He⁺ in a hard sphere with an electric field and a magnetic field

In atomic units and without spin, H = ½(p + A)² − 2/r + z, with A = (−y, x, 0), in the continuum ball r < 3, with ψ = 0 at its wall. Enclose E, the lowest level with L_z = 0. Levels are counted within that sector.

Bounds are rounded outwards (lower ones and floors down, upper ones up). Gaps come from the printed numbers.

Split off U = z + 0.5(x² + y²), which is at least −3 in the ball. The rest, including L_z, separates, and local energies bound its first levels:
level | orbital | at least | with U = −3
1 | 1s | −1.998 | −4.998
2 | 2p | −0.223 | −3.223
3 | 2s | 0.050 | −2.950
4 | 3d | 0.721 | −2.279
5 | 4f | 1.686 | −1.314
6 | 3p | 1.686 | −1.314
7 | 3s | 2.526 | −0.474
8 | 5g | 2.750 | −0.250
9 | 4d | 3.208 | 0.208

Try f = (3 − r)Y(0, 0), where Y(ℓ, m) are normalized spherical harmonics with Condon–Shortley signs.
  zY(0, 0) = r[(√3/3)Y(1, 0)], and ⟨r⟩ = 3/2.
  (x² + y²)Y(0, 0) = r²[(2/3)Y(0, 0) − (2√5/15)Y(2, 0)], and ⟨r²⟩ = 18/7.
With ⟨½p²⟩ = 5/9 and ⟨1/r⟩ = 5/6, E ≤ 5/9 − 5/3 + 6/7 ≤ −0.253, and the variance is 3.671. Temple's bound E ≥ ⟨H⟩ − variance/(ρ − ⟨H⟩) needs a floor ρ under level 2 but above ⟨H⟩, and −3.223 is too low.

To raise it, replace U by sU − 3(1 − s), so that every level rises with s. A floor ρ for one level then stays valid at larger s. There, each negative root of (H − ρ)v = μ(H − ρ)²v in a basis gives a floor ρ + 1/μ for one of the levels below (Lehmann). With 105 polynomials, and each s chosen beforehand from their Ritz values:
s | floor used | new floors, from level 1 | seconds, given the matrices
0.1 | 0.208 for level 9 | −4.675, −2.898, −2.530, −1.898, −0.978, −0.895, −0.063, 0.159 | 0.005
0.3 | −0.063 for level 7 | −4.040, −2.353, −1.660, −1.176, −0.308, −0.096 | 0.004
0.35 | −0.096 for level 6 | −3.883, −2.229, −1.444, −1.006, −0.139 | 0.004
0.6 | −0.139 for level 5 | −3.108, −1.655, −0.399, −0.215 | 0.004
1 | −0.399 for level 3 | −1.909, −0.833 | 0.004
With ρ = −0.833 as the floor for level 2, the single function f still gives nothing. Four orthogonal functions, each normalized, do better:
function | row of H | row of H² | coefficient
(3 − r)Y(0, 0) | −0.254, 1.449, 0.926, 0 | 3.735, 0.976, 0.849, 1.781 | 5
(3 − r)(r − 3/2)Y(0, 0) | 1.449, 1.000, 0.612, 0.791 | 0.976, 10.794, 3.035, 4.767 | −2
r(3 − r)Y(1, 0) | 0.926, 0.612, 0.750, 1.037 | 0.849, 3.035, 4.423, 6.420 | −2
r(3 − r)(r − 15/8)Y(1, 0) | 0, 0.791, 1.037, 2.845 | 1.781, 4.767, 6.420, 20.792 | 1
That mixture has ⟨H⟩ ≈ −46.421/34 ≈ −1.365, ⟨H²⟩ ≈ 135.877/34 ≈ 3.996 and variance 2.13, so −5.4 ≤ E ≤ −1.3.

Lehmann's lower bound is Temple's for the best mixture. Here it and Ritz's upper bound use polynomials in r, x, y and z that vanish at the wall, and Δ ≈ 1.08 is the distance to level 2.
degree | functions | Lehmann from −0.833 | Ritz | gap/Δ | seconds, given the matrices
1 | 1 | no bound | −0.253 | – | 0.003
2 | 3 | −7.2 | −1.3 | 5.5 | 0.003
3 | 6 | −3.5 | −1.7 | 1.7 | 0.003
4 | 10 | −2.40 | −1.88 | 0.48 | 0.003
5 | 15 | −1.964 | −1.906 | 0.054 | 0.003
7 | 28 | −1.90894 | −1.90854 | 3.7e-4 | 0.004
9 | 45 | −1.9085752 | −1.9085705 | 4.4e-6 | 0.004
11 | 66 | −1.908570910 | −1.908570840 | 6.5e-8 | 0.005
The first floor, −3.223, is below E itself.

The best function has ⟨z⟩ ≈ −0.290 (f has 0) and ⟨x² + y²⟩ ≈ 0.420 (f has 1.71), and its largest weights are 0.9181 on Y(0, 0), 0.0659 on Y(1, 0), 0.0134 on Y(2, 0), 0.0022 on Y(3, 0) and 3.6e-4 on Y(4, 0) (uncertified).

Scaling the applied fields:
factor | steps in s | level 2's floor before | after | lower | upper
0.1 | 1 | −0.523 | −0.284 | −1.99598 | −1.99597
0.3 | 2 | −1.123 | −0.358 | −1.98710 | −1.98709
0.7 | 3 | −2.323 | −0.696 | −1.94775 | −1.94774
1 | 5 | −3.223 | −0.833 | −1.90858 | −1.90857
1.3 | 8 | −4.123 | −1.042 | −1.87597 | −1.87596